Weighted Anderson clusters for the spin-½ Heisenberg tetramerized chain

Each cell n ∈ ℤ has spins aₙ, bₙ, cₙ and dₙ of length ½ (ħ = 1), and

H = Σₙ [−aₙ·bₙ − bₙ·cₙ − cₙ·dₙ + 0.5 dₙ·aₙ₊₁].

Bound the ground-state energy per cell, e, by sharing each coupling among its copies in a finite cluster, equally and then optimally.

Gaps and percentage ranges come from the printed, rounded bounds, and the ranges are rounded outwards (lower ends down, upper ends up).

If the translates of K add up to H, then e is at least K's lowest level. All bounds are verified and rounded outwards. On the consecutive sites b₁, c₁, d₁, a₂, b₂ (written b₁…b₂), equal shares give

K = −a₂·b₂ − b₁·c₁ − c₁·d₁ + (1/2) d₁·a₂.

The sectors of K begin at −0.997 for total spin ½ (5 multiplets), −0.914 for 3/2 (4) and −0.625 for 5/2 (1). So e ≥ −0.997.

On a₁…b₂, equal shares give

K = −(1/2) (a₁·b₁ + a₂·b₂) − b₁·c₁ − c₁·d₁ + (1/2) d₁·a₂.

The sectors of K begin at −0.706 for total spin 0 (5 multiplets), −0.9981 for 1 (9), −0.933 for 2 (5) and −0.625 for 3 (1). So e ≥ −0.999.

The lowest multiplet has ⟨a₁·b₁⟩ = 0.248 and ⟨a₂·b₂⟩ = 0.224. To first order, moving part of a negative coupling to a copy with a lower mean raises the level. Optimizing and rounding gives

K = −0.1 a₁·b₁ − 0.9 a₂·b₂ − b₁·c₁ − c₁·d₁ + 0.5 d₁·a₂.

The sectors of K begin at −0.925 for total spin 0, −0.994 for 1, −0.915 for 2 and −0.625 for 3. So e ≥ −0.994.

Matrix-product states of bond dimension χ give e ≤ −0.958 (χ = 2), −0.9676 (χ = 4), −0.9725 (χ = 8), −0.9735 (χ = 16), −0.9736 (χ = 32) and −0.9737 (χ = 48). For 13 of the 36 clusters tried, picked by their results, the table has the lower bound with equal shares, that level's total spin, and the bound with optimized shares. A gap is the distance to −0.9737 as a fraction of |e| ≈ 0.9737.

cluster | spins | states | equal shares | total spin | gap | optimized | gap | time
b₁…b₂ | 5 | 32 | −0.997 | ½ | 2.4% | −0.997 | 2.4% | 0.01 s
a₁…b₂ | 6 | 64 | −0.999 | 1 | 2.6% | −0.994 | 2.1% | 0.02 s
c₁…a₃ | 7 | 128 | −1.000 | ½ | 2.7% | −0.991 | 1.8% | 0.02 s
c₁…b₃ | 8 | 256 | −0.993 | 0 | 2.0% | −0.991 | 1.8% | 0.05 s
b₁…b₃ | 9 | 512 | −0.986 | ½ | 1.3% | −0.9833 | 0.99% | 0.06 s
a₁…b₃ | 10 | 1024 | −0.990 | 1 | 1.7% | −0.9819 | 0.84% | 0.1 s
b₁…c₃ | 10 | 1024 | −0.9805 | 1 | 0.70% | −0.9793 | 0.58% | 0.09 s
c₁…d₃ | 10 | 1024 | −0.990 | 1 | 1.7% | −0.9819 | 0.84% | 0.1 s
d₁…a₄ | 10 | 1024 | −0.995 | 0 | 2.2% | −0.988 | 1.5% | 0.2 s
a₁…c₃ | 11 | 2048 | −0.986 | 3/2 | 1.3% | −0.9789 | 0.53% | 0.2 s
b₁…a₄ | 12 | 4096 | −0.988 | 1 | 1.5% | −0.9783 | 0.47% | 0.6 s
c₁…c₄ | 13 | 8192 | −0.9819 | ½ | 0.84% | −0.9781 | 0.45% | 0.9 s
a₁…b₄ | 14 | 16384 | −0.985 | 1 | 1.2% | −0.9776 | 0.40% | 2 s

So −0.9776 ≤ e ≤ −0.9737. The lower bound comes from the row a₁…b₄, whose shares are listed below. The cluster d₁…a₄, which cuts c₁·d₁ on the left and a₄·b₄ on the right, leaves an optimized gap of 0.0143, which is 2.6 times the 0.0056 of b₁…c₃, which cuts a₁·b₁ on the left and c₃·d₃ on the right. On a₁…c₃ optimizing gains 0.0071. With the rest kept equal, reweighting aₙ·bₙ, bₙ·cₙ and cₙ·dₙ alone recovers 99% of the unrounded gain; dₙ·aₙ₊₁ alone, under 0.1% (separate gains need not add up).

On a₁…b₄, the rounded shares below, listed from left to right, prove e ≥ −0.9776. At the optimum, some state of the lowest level gives all copies of a term one mean. The means are uncertified.

term | copies' means at equal shares | new shares | common mean at the optimum | trial state
aₙ·bₙ | 0.25, 0.22, 0.22, 0.23 | −0.03, −0.48, −0.45, −0.04 | 0.231 | 0.230
bₙ·cₙ | 0.25, 0.24, 0.24 | −0.19, −0.52, −0.29 | 0.243 | 0.242
cₙ·dₙ | 0.23, 0.23, 0.23 | −0.36, −0.52, −0.12 | 0.230 | 0.230
dₙ·aₙ₊₁ | −0.56, −0.56, −0.57 | 0.21, 0.25, 0.04 | −0.546 | −0.544

The classical energy is −0.875, so fluctuations deepen it by 11.2 to 11.8%. Linear spin-wave theory gives −0.9459, above [−0.9776, −0.9737].

With coupling J on dₙ·aₙ₊₁, the cluster a₁…b₂ has these rounded best shares. The upper bounds use χ ≤ 16.

J | equal-share bound | shares of aₙ·bₙ | e ≥ | e ≤
0.25 | −0.862 | −0.25, −0.75 | −0.861 | −0.846
0.75 | −1.149 | −0.1, −0.9 | −1.139 | −1.116
1 | −1.309 | 0, −1 | −1.293 | −1.268
1.5 | −1.646 | 0, −1 | −1.616 | −1.593